Sum-rule bounds on the polarizability of BCN

BCN is linear, in the order B–C–N along z. It has B–C = 1.57 Å and C–N = 1.16 Å. Ĥ is the Coulomb Hamiltonian of 8 electrons (10 more are frozen) in 8 orbitals: 6σ² 1π⁴ 7σ² of Hartree–Fock (RHF) in aug-cc-pVDZ, and the 4 virtual combinations spanning their coupled response to an electric field along z. Its rounded integrals define a finite-basis problem, not the continuum one. Energies are in Eh, with totals counted from E(RHF) = −116.887 Eh. The Fock levels are 6σ −0.616 (89% on N), 1π −0.523 (50% on N), 7σ −0.399 (93% on B), v₁ 0.035 (53% on B), v₂ 0.248 and v₃ 0.408. Percentages are uncertified weights of orbitals on atoms and, below, of vectors in excitations i → a of the RHF determinant (only the largest are listed).

ψ is the lowest of 492 ¹A₁ states (in C₂v). An excited state n, at ω above it, has strength s = |⟨n|Z|ψ⟩|², where Z sums the electrons' coordinates. Bound α_zz = 2Σs/ω in atomic units, from the sums m_k = Σsωᵏ, which are expectation values in ψ, and a sharp floor under ω. Bounds are rounded outwards. Widths are taken from the printed bounds; other table entries, intermediate steps and diagnostics use unrounded values.

Z takes ψ into 491 excited ¹A₁ states, as 51% 1π → v₁, 32% 7σ → v₂ and 9.5% 6σ → v₃. The lowest (97% 1π → v₁) has ω ≥ Δ = 0.265. Both ψ and Δ come from an untimed diagonalization, and are then verified. The sums are m₀ = 8.28661, m₁ = 3.43814, m₂ = 1.48327 and m₃ = 0.688538. Putting every ω at Δ gives Unsöld's α_zz ≤ 2m₀/Δ = 16.573/0.265 ≈ 62.6. The mean is a₁ = m₁/m₀ = 0.41490, so by convexity α_zz ≥ 16.573/0.41490 ≈ 39.9. With the variance b₁² = m₂/m₀ − a₁² ≈ 0.00685, the worst case is a 2×2 matrix with elements a₁, b₁ and a* that has one level at Δ. That needs a* = 0.265 + 0.00685/(0.41490 − 0.265) ≈ 0.3107, so α_zz ≤ 16.573/(0.41490 − 0.00685/0.3107) ≈ 42.2. From m₃ the true element is a₂ ≈ 0.8729, and 16.573/(0.41490 − 0.00685/0.8729) ≈ 40.71 is a lower bound again. In general the sums through m_2k fix k Lanczos steps, and α_zz = 2m₀/(a₁ − b₁²/(a₂ − b₂²/…)). As the derivatives of 1/ω alternate in sign, this is too low when cut off after a_k (Gauss), and too high when closed by the a* that puts a pole at Δ (Radau):
k | a_k | b_k | a* | α_zz ≥ | ≤ | width/middle
1 | 0.4149 | 0.08278 | 0.3107 | 39.9 | 42.2 | 5.6%
2 | 0.8729 | 0.4253 | 0.5867 | 40.71 | 41.15 | 1.1%
3 | 1.633 | 0.6142 | 0.6256 | 40.829 | 40.914 | 0.21%
4 | 2.111 | 0.8484 | 0.7496 | 40.846 | 40.864 | 0.044%
5 | 2.241 | 1.234 | 1.285 | 40.8495 | 40.8557 | 0.015%

The 5 steps take 2 ms. At k = 2, Gauss puts the rounded strengths 8.040 at 0.400 and 0.247 at 0.887, and Radau 0.828 at 0.265, 7.396 at 0.425 and 0.063 at 1.184. The uncertified spectrum's main lines are 6.34 at 0.386 (73% 7σ → v₂), 1.16 at 0.435 (68% 1π → v₁) and 0.259 at 0.616 (59% 6σ → v₂). Radau's pole at Δ gives 15% of its bound, but that level is dark. The upper side has 68% of the unrounded slack. The oscillator strengths sum to 2m₁ = 6.88, against 8 active electrons.

For comparison, coupled Hartree–Fock with all electrons and all of aug-cc-pVDZ gives α_zz = 41.5 (uncertified). At a frequency ν < 0.265, 2/ω becomes 1/(ω − ν) + 1/(ω + ν). At k = 5, the ν² coefficient of α_zz lies in [257.07, 257.89], and α_zz(ν) in:
ν | k = 1 | k = 2 | k = 5
0.08 | [41.4, 44.6] | [42.38, 43.06] | [42.565, 42.579]
0.16 | [46.9, 54.4] | [48.3, 50.5] | [48.730, 48.798]
0.24 | [60.0, 119.2] | [63.2, 86.0] | [64.4, 65.7]

Changing C–N from 1.16 Å, with new orbitals:
C–N | Δ | m₀ | a₁ | b₁ | α_zz at k = 1 | at k = 5
1.00 Å | 0.335 | 7.294 | 0.4442 | 0.0792 | [32.8, 34.1] | [33.5310, 33.5373]
1.40 Å | 0.201 | 9.779 | 0.3873 | 0.0979 | [50.4, 56.0] | [52.3375, 52.3470]

So α_zz rises at each step from 1.00 Å to 1.40 Å.